Temple's bound by hand for the lowest S level of charges −2, −1, +6 with masses 5, 1, 45

Particles 1, 2 and 3 have charges −2, −1, +6 and masses 5, 1, 45, and move in continuous space. With ħ = 1,
H = p₁²/10 + p₂²/2 + p₃²/90 − 12/r₁ − 6/r₂ + 2/r₁₂,
where r₁ and r₂ are measured from particle 3 and p₃ = −p₁ − p₂.
The S sector has L = 0 and even parity. Its continuum starts at E∞ = −324, the 1s energy of the pair (1, 3), whose reduced mass is 4.5. Enclose its lowest level E₁ with a single exponential, relative to the binding energy B = E∞ − E₁.

Bounds are rounded outwards (lower ones down, upper ones up). Gaps and the final percentages come from the printed numbers.

Removing the recoil. Particle 3's kinetic energy and a share of particle 1's attraction form a hydrogenic problem, so p₃²/90 − 1.2/r₁ ≥ −45 × 1.2²/2. That leaves an atom with a fixed centre:
H ≥ H′ = p₁²/10 + p₂²/2 − 10.8/r₁ − 6/r₂ + 2/r₁₂ − 32.4

The next level. Removing the positive term 2/r₁₂ lowers the first levels to −342 (1s1s), −328.5 (1s2s) and −326 (1s3s). On 1s1s and 1s2s, r₁₂ has the matrix D ≈ [0.25203, −0.092696; −0.092696, 1.0005], and by Cauchy–Schwarz 1/r₁₂ is at least the operator that is D⁻¹ on them and 0 elsewhere (Bazley's projection). Adding 2D⁻¹ to their energies gives [−333.7845, 0.7612; 0.7612, −326.4305], with eigenvalues −333.862 and −326.353. 1s3s and the higher states stay put, so, rounding down, E₂ ≥ −326.36. With no level in between, (H − E₁)(H + 326.36) ≥ 0, which is Temple's E₁ ≥ ⟨H⟩ − σ²/(−326.36 − ⟨H⟩) for a state with ⟨H⟩ < −326.36 and variance σ².

An uncorrelated function. Take φ = exp(−54r₁ − 3.8r₂), with θᵢ the angle at particle i:
Hφ/φ ≈ −331.380 − 476/(225r₂) + 2/r₁₂ − 4.56 cos θ₃.
Here ⟨1/r₂⟩ = 3.8, ⟨1/r₁₂⟩ ≈ 3.768 and ⟨cos θ₃⟩ = 0, so ⟨H⟩ ≈ −331.380 − 8.039 + 7.536 = −331.883, which rounds up to −331.88. Also ⟨1/r₁₂²⟩ ≈ 27.77, ⟨1/r₂²⟩ = 28.88, ⟨1/(r₂r₁₂)⟩ ≈ 26.09, ⟨cos² θ₃⟩ = 1/3 and ⟨cos θ₃/r₁₂⟩ ≈ 0.2181. The covariances of 1/r₂, 1/r₁₂ and cos θ₃ are
[14.44, 11.77, 0; 11.77, 13.57, 0.2181; 0, 0.2181, 0.3333].
Weighted by the coefficients in Hφ/φ, the diagonal gives 64.6 + 54.3 + 6.9 and the cross terms −103.6, so σ² ≈ 22.2. Subtracting 22.2/5.52 gives −335.91 ≤ E₁ ≤ −331.88.

A correlated function. Take φ = exp(−54r₁ − 3.6r₂ − 0.1r₁₂):
Hφ/φ = −330.63 − 2.32/r₂ + 2.12/r₁₂ − 1.08 cos θ₁ − 0.36 cos θ₂ − 4.32 cos θ₃.
Here ⟨1/r₂⟩ ≈ 3.69920, ⟨1/r₁₂⟩ ≈ 3.67135, ⟨cos θ₁⟩ ≈ 0.0661360, ⟨cos θ₂⟩ ≈ 0.992041 and ⟨cos θ₃⟩ ≈ 0.00183711, so ⟨H⟩ ≈ −330.6300 − 8.5821 + 7.7833 − 0.0714 − 0.3571 − 0.0079 = −331.8652, which rounds up to −331.86. The covariances of 1/r₂, 1/r₁₂, cos θ₁, cos θ₂ and cos θ₃ are
[13.6679, 11.2220, 0.207815, −0.0810696, −1.50129e-4; 11.2220, 12.9186, −0.00518670, −0.0778006, 0.207815; 0.207815, −0.00518670, 0.332406, −0.00144075, −0.328702; −0.0810696, −0.0778006, −0.00144075, 0.00156039, −0.00150129; −1.50129e-4, 0.207815, −0.328702, −0.00150129, 0.333363].
Weighted by the coefficients in Hφ/φ, the diagonal gives 73.566 + 58.061 + 0.388 + 0.0002 + 6.221 and the cross terms −116.223, so σ² ≈ 22.01. Subtracting 22.01/5.5 gives −335.87 ≤ E₁ ≤ −331.86.

For scale, a separate calculation with 111 Hylleraas terms gives −331.91366 ≤ E₁ ≤ −331.91281, whose upper end gives B ≈ 7.91. These are several choices of exp(−αr₁ − βr₂ + γr₁₂), some tuned on a coarse grid:
choice | α, β, γ | E₁ ≤ | σ² | E₁ ≥ | gap/B
hydrogenic | 54, 5.8695…, 0 | −330.08 | 126 | −364.0 | 4.3
tuned for ⟨H⟩ at γ = 0 | 54, 4, 0 | −331.89 | 22.7 | −336.00 | 0.52
tuned for Temple at γ = 0 | 54, 3.8, 0 | −331.88 | 22.2 | −335.91 | 0.51
tuned for ⟨H⟩ | 54, 3.8, −0.2 | −331.90 | 23.7 | −336.18 | 0.54
tuned for Temple | 54, 3.6, −0.1 | −331.86 | 22.01 | −335.87 | 0.51
exact cusps | 54, 5.8695…, 5/3 | −331.439 | 206 | −372.0 | 5.1

One more term, ψ = (1 + t f) exp(−54r₁ − 3.6r₂ − 0.1r₁₂), with t chosen for the lower bound:
f | t | E₁ ≤ | σ² | E₁ ≥ | gap/B
r₁r₂ cos θ₃ | 0.41 | −331.86 | 20.2 | −335.54 | 0.47
r₂² | 3.6 | −330.05 | 15.67 | −334.30 | 0.54
The table leaves out f = r₁₂, r₁₂², (r₁ − r₂)², r₁r₂, r₁, r₂ and (r₁₂ − r₂), each of which removes under 3% of the lower bound's error. For f = r₂², in Lehmann's form, E₁ ≥ −326.36 + ‖(H + 326.36)ψ‖²/⟨ψ|H + 326.36|ψ⟩ ≈ −326.36 − (52.32 + 12.77t + 1.777t²)/(5.505 + 2.210t + 0.1411t²), which at t = 3.6 is at least −334.30.

Measured from −331.91281, that function's upper bound is 24% of B higher and its lower bound 30% lower, against 130% without repulsion. Bazley's small matrix itself gives E₁ ≥ −333.87, which is 25% lower, and so beats every Temple bound from these one- and two-term functions.